Ground-state bootstrap of a soft mode with three components

On the whole of ℝ³, with ħ = 1, H = ½(p_x² + p_y² + p_z²) + V and
  V = −2(x² + y² + z²) − 0.5(x² + y² + z²)² + (x²y² + x²z² + y²z²) + 0.5(x² + y² + z²)³ − (x + y + z) − 2(xy + yz + xz).
Bound the ground energy E₀ on both sides.

Bounds, including derived ones, are rounded outwards (lower ones down, upper ones up). Widths and growth factors come from the printed numbers, and keep two significant digits.

Expanded, V = 0.5x⁶ + 1.5x⁴y² + 1.5x⁴z² + 1.5x²y⁴ + 3x²y²z² + 1.5x²z⁴ + 0.5y⁶ + 1.5y⁴z² + 1.5y²z⁴ + 0.5z⁶ − 0.5x⁴ − 0.5y⁴ − 0.5z⁴ − 2x² − 2xy − 2xz − 2y² − 2yz − 2z² − x − y − z. The ground state is invariant under (y, z) → (z, y) and (x, y) → (y, x). The partial derivatives of V are
  V_x = 3x⁵ + 6x³y² + 6x³z² + 3xy⁴ + 6xy²z² + 3xz⁴ − 2x³ − 4x − 2y − 2z − 1
  V_y = 3x⁴y + 6x²y³ + 6x²yz² + 3y⁵ + 6y³z² + 3yz⁴ − 2y³ − 2x − 4y − 2z − 1
  V_z = 3x⁴z + 6x²y²z + 6x²z³ + 3y⁴z + 6y²z³ + 3z⁵ − 2z³ − 2x − 2y − 4z − 1
Stationarity, ⟨[H, O]⟩ = 0, gives
  O = xp_x: ⟨p_x²⟩ = 3⟨x⁶⟩ + 6⟨x⁴y²⟩ + 6⟨x⁴z²⟩ + 3⟨x²y⁴⟩ + 6⟨x²y²z²⟩ + 3⟨x²z⁴⟩ − 2⟨x⁴⟩ − 4⟨x²⟩ − 2⟨xy⟩ − 2⟨xz⟩ − ⟨x⟩
  O = p_x: 3⟨x⁵⟩ + 6⟨x³y²⟩ + 6⟨x³z²⟩ + 3⟨xy⁴⟩ + 6⟨xy²z²⟩ + 3⟨xz⁴⟩ − 2⟨x³⟩ − 4⟨x⟩ − 2⟨y⟩ − 2⟨z⟩ − 1 = 0
So E₀ = ⟨ε⟩, with ε = 2x⁶ + 6x⁴y² + 6x⁴z² + 6x²y⁴ + 12x²y²z² + 6x²z⁴ + 2y⁶ + 6y⁴z² + 6y²z⁴ + 2z⁶ − 1.5x⁴ − 1.5y⁴ − 1.5z⁴ − 4x² − 4xy − 4xz − 4y² − 4yz − 4z² − 1.5x − 1.5y − 1.5z.

Every state has ⟨O†O⟩ ≥ 0, and the ground state also has ⟨O†[H, O]⟩ ≥ 0, as O cannot lower its energy.

Give weight 1 to x, y and z and weight 3 to each momentum. Both conditions, for all O up to a total weight, and stationarity, for products of two such O, form a semidefinite program in the moments. Its least and greatest ⟨H⟩ bound E₀, and its duals are checked exactly. The width between the bounds is relative to the zero-point energy, E₀ − min V ≈ 5.21.

constraints | free moments | lower | upper | width | seconds
⟨V⟩ with position moments only | 22 | −7.1618 | none | — | 0.03
weight 3, without ⟨O†[H, O]⟩ ≥ 0 | 21 | −2.043 | none | — | 0.06
weight 3 (23 operators) | 28 | −2.043 | 1.53 | 0.69 | 0.1
weight 4 (47 operators) | 62 | −1.9609 | −1.03 | 0.18 | 0.9
weight 5 (86 operators) | 114 | −1.95348 | −1.63 | 0.062 | 5
weight 6 (150 operators) | 183 | −1.9531284 | −1.9517 | 2.7×10⁻⁴ | 40

Trial states give E₀ ≤ −1.62 (Hartree product) and E₀ ≤ −1.9531218 (24 oscillator states a variable). The bootstrap's upper bound passes the first at weight 5.

With constraints left out at weight 4, each bound's distance from the opposite end of the best interval, [−1.9531284, −1.9531218], grows by the factor in brackets:

restriction | lower | upper
momenta appear in no product | −1.990 (×4.7) | 1.21 (×3.4)
no O above weight 3 mixes variables | −2.009 (×7.2) | 1.39 (×3.6)
⟨O†O⟩ only without momenta | −5.81 (×500) | 1.17 (×3.4)
⟨O†[H, O]⟩ ≥ 0 only to weight 3, stationarity kept | −1.969 (×2.0) | −0.99 (×1.0)
⟨O†O⟩ only to weight 3 | −2.043 (×12) | 1.34 (×3.6)

The same constraints bound other means. The further columns are uncertified.

mean of | certified at weight 4 | a loose optimum at weight 3, without ⟨O†[H, O]⟩ ≥ 0 | Hartree product state
x | [0.26, 0.61] | 0.58 | 0.57
x² | [0.474, 0.539] | 0.53 | 0.49
xy | [0.252, 0.342] | 0.33 | 0.33
x⁴ | [0.479, 0.564] | 0.58 | 0.46
p_x² | [1.38, 1.67] | 1.58 | 1.66

The covariance of x and y is in [−0.13, 0.28], which leaves its sign open. O = y − z − 0.23xy + 0.23xz − 0.16y² + 0.16z² − 0.03x²y + 0.03x²z + 0.06xy² − 0.06xz² has zero mean, ⟨O[H, O]⟩ ≤ 0.8564 and ⟨O²⟩ ≥ 0.2048, so E₁ − E₀ ≤ 4.182 (diagonalization gives 2.430). The harmonic approximation min V + ½Σω, with min V ≈ −7.162 and ω ≈ 2.18, 2.18, 6.39, gives −1.787, which is provably too high.